A Bose mixture of 6 + 8 particles with masses 1 and 2

In the 3D continuum (ħ = 1), 6 bosons A of mass 1 and 8 bosons B of mass 2 attract through −g/r, with g = 3 for AA, 2 for BB and 1 for AB. Bound the lowest energy E at zero total momentum.

Final and intermediate bounds are rounded outwards (lower ones down, upper ones up). Gaps come from the printed bounds.

1. Sharing the kinetic energy. Give like pairs k = (pᵢ − pⱼ)/2, and unlike ones, with i in A, k = xpᵢ − ypⱼ, where x + y = 1. Each k is conjugate to its pair's separation, so if the kinetic energy is Σ ak², H is a sum of hydrogen atoms, each at least −g²/(4a). Let S and S′ be each species' sum of p², and ±Q its total momentum. Then Σ k² is (6S − Q²)/4 over AA, (8S′ − Q²)/4 over BB, and 8x²S + 6y²S′ + 2xyQ² over AB. Matching the kinetic energy fixes the three a. The best x below comes from a scan.
x = 1/2: (9/49)(6S − Q²)/4 + (2/49)(8S′ − Q²)/4 + (11/98)(2S + 3S′/2 + Q²/2) = S/2 + S′/4,
so E ≥ −(15·3²/(9/49) + 28·2²/(2/49) + 48·1²/(11/98))/4 = −42973/44 ≥ −976.7.
x = 2/3: (1/11)(6S − Q²)/4 + (1/11)(8S′ − Q²)/4 + (9/88)(32S/9 + 2S′/3 + 4Q²/9) = S/2 + S′/4,
so E ≥ −(15·3²/(1/11) + 28·2²/(1/11) + 48·1²/(9/88))/4 = −9559/12 ≥ −796.6.
x = 0.6: (7/54)(6S − Q²)/4 + (2/27)(8S′ − Q²)/4 + (275/2592)(2.88S + 0.96S′ + 0.48Q²) = S/2 + S′/4,
so E ≥ −(15·3²/(7/54) + 28·2²/(2/27) + 48·1²/(275/2592))/4 ≥ −751.5.

2. Local energy. For ψ > 0, E is at least the least Hψ/ψ (Barta). Take a product of e^(−cr) over pairs, with c = μg and μ the reduced mass. Every 1/r cancels, each pair leaves −c²/(2μ), and each angle leaves −w cos θ, with w the product of the corner's two c over its mass. Maximize each triangle's three angles together. With unit vectors eᵢ along the opposite sides, taken round the triangle, Σ wᵢ cos θᵢ = w₁w₂w₃(Σ 1/wᵢ² − |Σ eᵢ/wᵢ|²)/2. Drop the square, unless one 1/w outweighs the other two: then the maximum is on a line, the two larger w less the smallest. Here c = 3/2 for AA, 2 for BB and 2/3 for AB, and the pairs leave −15·(9/4) − 28·2 − 48·(1/3) = −423/4.
20 triangles AAA: w = 9/4, 9/4, 9/4 give at most 3·(9/4)/2 = 3.375
120 triangles AAB: w = 1, 1, 2/9 give at most 1 + 1 − 2/9 ≤ 1.778
168 triangles ABB: w = 4/9, 2/3, 2/3 give at most ((2/3)·(2/3)/(4/9) + (2/3)·(4/9)/(2/3) + (2/3)·(4/9)/(2/3))/2 ≤ 0.9445
56 triangles BBB: w = 2, 2, 2 give at most 3·2/2 = 3
So E ≥ −423/4 − 20·3.375 − 120·1.778 − 168·0.9445 − 56·3 ≥ −713.3.

3. Product states. Any state bounds E from above, by −V²/(4T) after the best dilation, where V is its attraction and T its kinetic energy less the centre of mass's. N particles of mass m add N(1/m − 1/22)⟨p²⟩/2 to T. Clouds from e^(−ar) and e^(−br) have ⟨1/r₁₂⟩ = ab(a² + 3ab + b²)/(a + b)³, which is 5a/8 at a = b. For e^(−ar²/2) and e^(−br²/2) it's 2√(ab/(π(a + b))). T is 63/22 of an A's ⟨p²⟩ plus 20/11 of a B's.
With A in e^(−5r) and B in e^(−7r), T = (63/22)·25 + (20/11)·49 = 3535/22 and V = 45·5·5/8 + 56·5·7/8 + 48·5·7·(5² + 3·5·7 + 7²)/12³ ≥ 559.65. So E ≤ −559.65²/(4·(3535/22)) ≤ −487.3.
With A in e^(−3r²) and B in e^(−11r²/2), T = 1.5·((63/22)·6 + (20/11)·11) = 1227/22 and V = (2/√π)(45·√3 + 56·√(11/2) + 48·√(66/17)) ≥ 342.85. So E ≤ −342.85²/(4·(1227/22)) ≤ −526.8.

Result: −713.3 ≤ E ≤ −526.8. Relative to the trial state's total binding, 526.8, the gaps are 85.4% (shared kinetic energy at x = 1/2), 51.2% (shared kinetic energy at x = 2/3), 42.7% (shared kinetic energy at x = 0.6) and 35.4% (local energy). Alone, each species' energy is at least −N²(N − 1)mg²/16 (Hall–Post), or −405/4 − 224 in all, so mixing gains at least 201.5.

Second case. 6 bosons A of mass 1 and 8 bosons B of mass 2 attract through −g/r, with g = 4 for AA, 1 for BB and 2 for AB.

1. Sharing the kinetic energy.
x = 1/2: (9/49)(6S − Q²)/4 + (2/49)(8S′ − Q²)/4 + (11/98)(2S + 3S′/2 + Q²/2) = S/2 + S′/4,
so E ≥ −(15·4²/(9/49) + 28·1²/(2/49) + 48·2²/(11/98))/4 = −61103/66 ≥ −926.
x = 2/3: (1/11)(6S − Q²)/4 + (1/11)(8S′ − Q²)/4 + (9/88)(32S/9 + 2S′/3 + 4Q²/9) = S/2 + S′/4,
so E ≥ −(15·4²/(1/11) + 28·1²/(1/11) + 48·2²/(9/88))/4 = −3619/3 ≥ −1207.

2. Local energy. Here c = 2 for AA, 1 for BB and 4/3 for AB, and the pairs leave −15·4 − 28·(1/2) − 48·(4/3) = −138.
20 triangles AAA: w = 4, 4, 4 give at most 3·4/2 = 6
120 triangles AAB: w = 8/3, 8/3, 8/9 give at most 8/3 + 8/3 − 8/9 ≤ 4.445
168 triangles ABB: w = 16/9, 2/3, 2/3 give at most ((16/9)·(2/3)/(2/3) + (16/9)·(2/3)/(2/3) + (2/3)·(2/3)/(16/9))/2 ≤ 1.903
56 triangles BBB: w = 1/2, 1/2, 1/2 give at most 3·(1/2)/2 = 0.75
So E ≥ −138 − 20·6 − 120·4.445 − 168·1.903 − 56·0.75 ≥ −1154.

3. Product states. T is 63/22 of an A's ⟨p²⟩ plus 20/11 of a B's.
With A in e^(−r) and B in e^(−r), T = 63/22 + 20/11 = 103/22 and V = 60·5·1/8 + 28·5·1/8 + 96·5·1/8 = 115. So E ≤ −115²/(4·(103/22)) ≤ −706.
With A in e^(−r²/2) and B in e^(−r²/2), T = 1.5·(63/22 + 20/11) = 309/44 and V = (2/√π)(60·√(1/2) + 28·√(1/2) + 96·√(1/2)) ≥ 146.81. So E ≤ −146.81²/(4·(309/44)) ≤ −767.

Result: −926 ≤ E ≤ −767. Relative to the trial state's total binding, 767, the gaps are 20.7% (shared kinetic energy at x = 1/2), 57.4% (shared kinetic energy at x = 2/3) and 50.5% (local energy). Alone, each species' energy is at least −N²(N − 1)mg²/16 (Hall–Post), or −180 − 56 in all, so mixing gains at least 531.

Third case. 6 bosons A of mass 1 and 8 bosons B of mass 2 attract through −g/r, with g = 1 for AA, 3 for BB and 1 for AB.

1. Sharing the kinetic energy.
x = 1/2: (9/49)(6S − Q²)/4 + (2/49)(8S′ − Q²)/4 + (11/98)(2S + 3S′/2 + Q²/2) = S/2 + S′/4,
so E ≥ −(15·1²/(9/49) + 28·3²/(2/49) + 48·1²/(11/98))/4 ≥ −1671.
x = 2/3: (1/11)(6S − Q²)/4 + (1/11)(8S′ − Q²)/4 + (9/88)(32S/9 + 2S′/3 + 4Q²/9) = S/2 + S′/4,
so E ≥ −(15·1²/(1/11) + 28·3²/(1/11) + 48·1²/(9/88))/4 = −10219/12 ≥ −852.
x = 0.73: (7297/139129)(6S − Q²)/4 + (14384/139129)(8S′ − Q²)/4 + (13750/139129)(4.2632S + 0.4374S′ + 0.3942Q²) = S/2 + S′/4,
so E ≥ −(15·1²/(7297/139129) + 28·3²/(14384/139129) + 48·1²/(13750/139129))/4 ≥ −803.

2. Local energy. Here c = 1/2 for AA, 3 for BB and 2/3 for AB, and the pairs leave −15·(1/4) − 28·(9/2) − 48·(1/3) = −583/4.
20 triangles AAA: w = 1/4, 1/4, 1/4 give at most 3·(1/4)/2 = 0.375
120 triangles AAB: w = 1/3, 1/3, 2/9 give at most ((1/3)·(1/3)/(2/9) + (1/3)·(2/9)/(1/3) + (1/3)·(2/9)/(1/3))/2 ≤ 0.4723
168 triangles ABB: w = 4/9, 1, 1 give at most 1 + 1 − 4/9 ≤ 1.556
56 triangles BBB: w = 9/2, 9/2, 9/2 give at most 3·(9/2)/2 = 6.75
So E ≥ −583/4 − 20·0.375 − 120·0.4723 − 168·1.556 − 56·6.75 ≥ −850.

3. Product states. T is 63/22 of an A's ⟨p²⟩ plus 20/11 of a B's.
With A in e^(−4r) and B in e^(−9r), T = (63/22)·16 + (20/11)·81 = 2124/11 and V = 15·5·4/8 + 84·5·9/8 + 48·4·9·(4² + 3·4·9 + 9²)/13³ ≥ 671.23. So E ≤ −671.23²/(4·(2124/11)) ≤ −583.
With A in e^(−r²) and B in e^(−9r²/2), T = 1.5·((63/22)·2 + (20/11)·9) = 729/22 and V = (2/√π)(15·√1 + 84·√(9/2) + 48·√(18/11)) ≥ 287.27. So E ≤ −287.27²/(4·(729/22)) ≤ −622.

Result: −803 ≤ E ≤ −622. Relative to the trial state's total binding, 622, the gaps are 169% (shared kinetic energy at x = 1/2), 37.0% (shared kinetic energy at x = 2/3), 29.1% (shared kinetic energy at x = 0.73) and 36.7% (local energy). Alone, each species' energy is at least −N²(N − 1)mg²/16 (Hall–Post), or −45/4 − 504 in all, so mixing gains at least 106.